Intermediate Hamiltonians for a spiked oscillator

In the continuum in three dimensions, H = −∇² + V(r) (ħ = 1, mass ½), with V(r) = r² + 10/r³. Bound the lowest level E with ℓ = 2 and with ℓ = 3, by splitting off a solvable harmonic Hamiltonian H₀ and projecting the rest on N functions. Errors, in brackets, are relative to the kinetic energy.

Bounds are rounded outwards (lower ones down, upper ones up). Errors come from the printed numbers.

Write H = H₀ + W with W > 0. By Cauchy–Schwarz, W ≥ Σ|i⟩(B⁻¹)ᵢⱼ⟨j| for any N functions, where Bᵢⱼ = ⟨i|1/W|j⟩. Bazley takes H₀'s lowest eigenstates, so the levels are bounded below by those of an N×N matrix, but capped at the first level of H₀ that is left out. Ritz's upper bound uses ⟨i|W|j⟩ in place of B⁻¹. Integrals and eigenvalues are enclosed in interval arithmetic, and errors are measured from the middle of a validated node count's interval. The tables give that matrix's lowest eigenvalue, the cap, and the resulting bounds.

For ℓ = 2, 8.936706 < E < 8.936707, with a kinetic energy near 2.68, and the next level is between 13.14321 and 13.14322, with a kinetic energy near 4.68. The base potential r² leaves W = 10/r³. H₀'s levels begin 7, 11 and 15, and its first two reduced radial functions are r³e^(−r²/2) and (1 − 2r²/7)r³e^(−r²/2). In the first, ⟨1/W⟩ = 1.28/√π ≈ 0.722163, whose inverse 1.38473 replaces ⟨W⟩ = 16/(3√π) ≈ 3.00901. For N = 2, with normalized functions, B ≈ [[0.7221627, −0.5790183], [−0.5790183, 1.495908]] and B⁻¹ ≈ [[2.00786, 0.777178], [0.777178, 0.969311]].
N | matrix's lowest | cap | lower | Ritz | lower, next level
1 | 8.385 | 11 | 8.38 (21%) | 10.01 (40%) | 11.00 (46%)
2 | 8.816 | 15 | 8.81 (4.7%) | 8.983 (1.7%) | 12.16 (21%)
3 | 8.9030 | 19 | 8.903 (1.3%) | 8.9457 (0.34%) | 12.86 (6.1%)
4 | 8.9252 | 23 | 8.925 (0.44%) | 8.9391 (0.089%) | 13.061 (1.8%)
6 | 8.93484 | 31 | 8.9348 (0.071%) | 8.93693 (0.0083%) | 13.131 (0.26%)

Lowering the base to r² − 6 makes W more nearly constant, but lowers the caps. In its lowest state, ⟨1/W⟩ ≈ 0.121978, whose inverse 8.19820 replaces ⟨W⟩ = 6 + 16/(3√π) ≈ 9.00901. For N = 2, with normalized functions, B ≈ [[0.1219781, −0.02277115], [−0.02277115, 0.1271953]] and B⁻¹ ≈ [[8.48166, 1.51843], [1.51843, 8.13376]].
N | matrix's lowest | cap | lower | Ritz | lower, next level
1 | 9.198 | 5 | 5.00 (147%) | 10.01 (40%) | 5.00 (174%)
2 | 8.93282 | 9 | 8.9328 (0.15%) | 8.983 (1.7%) | 9.00 (89%)
3 | 8.93303 | 13 | 8.9330 (0.14%) | 8.9457 (0.34%) | 13.00 (3.1%)
4 | 8.93506 | 17 | 8.9350 (0.064%) | 8.9391 (0.089%) | 13.1353 (0.17%)
6 | 8.936398 | 25 | 8.93639 (0.012%) | 8.93693 (0.0083%) | 13.1415 (0.037%)
The cap sets the lower bound on E at N = 1.
The lowered base gives the better lower bound on E at N = 2, 3, 4 and 6.

For ℓ = 3, 10.364633 < E < 10.364634, with a kinetic energy near 3.77, and the next level is between 14.51258 and 14.51259, with a kinetic energy near 5.74. With the base r², H₀'s levels begin 9, 13 and 17, and its first two reduced radial functions are r⁴e^(−r²/2) and (1 − 2r²/9)r⁴e^(−r²/2). In the first, ⟨1/W⟩ = 64/(35√π) ≈ 1.031661, whose inverse 0.969311 replaces ⟨W⟩ = 64/(21√π) ≈ 1.71943. For N = 2, with normalized functions, B ≈ [[1.031661, −0.7294945], [−0.7294945, 1.891378]] and B⁻¹ ≈ [[1.33280, 0.514055], [0.514055, 0.726983]].
N | matrix's lowest | cap | lower | Ritz | lower, next level
1 | 9.969 | 13 | 9.96 (11%) | 10.72 (9.4%) | 13.00 (26%)
2 | 10.257 | 17 | 10.25 (3.0%) | 10.399 (0.91%) | 13.80 (12%)
3 | 10.3284 | 21 | 10.328 (0.97%) | 10.3732 (0.23%) | 14.25 (4.6%)
4 | 10.3502 | 25 | 10.350 (0.39%) | 10.3676 (0.079%) | 14.416 (1.7%)
6 | 10.36147 | 33 | 10.3614 (0.086%) | 10.36514 (0.013%) | 14.492 (0.36%)

Lowering the base to r² − 6 makes W more nearly constant, but lowers the caps. In its lowest state, ⟨1/W⟩ ≈ 0.13414976, whose inverse 7.45436 replaces ⟨W⟩ = 6 + 64/(21√π) ≈ 7.71943. For N = 2, with normalized functions, B ≈ [[0.13414976, −0.016803901], [−0.016803901, 0.13584719]] and B⁻¹ ≈ [[7.57168, 0.936594], [0.936594, 7.47707]].
N | matrix's lowest | cap | lower | Ritz | lower, next level
1 | 10.4544 | 7 | 7.00 (89%) | 10.72 (9.4%) | 7.00 (131%)
2 | 10.35868 | 11 | 10.3586 (0.16%) | 10.399 (0.91%) | 11.00 (61%)
3 | 10.36016 | 15 | 10.3601 (0.12%) | 10.3732 (0.23%) | 14.498 (0.25%)
4 | 10.36232 | 19 | 10.3623 (0.062%) | 10.3676 (0.079%) | 14.500 (0.22%)
6 | 10.363999 | 27 | 10.36399 (0.017%) | 10.36514 (0.013%) | 14.5090 (0.062%)
The cap sets the lower bound on E at N = 1.
The lowered base gives the better lower bound on E at N = 2, 3, 4 and 6.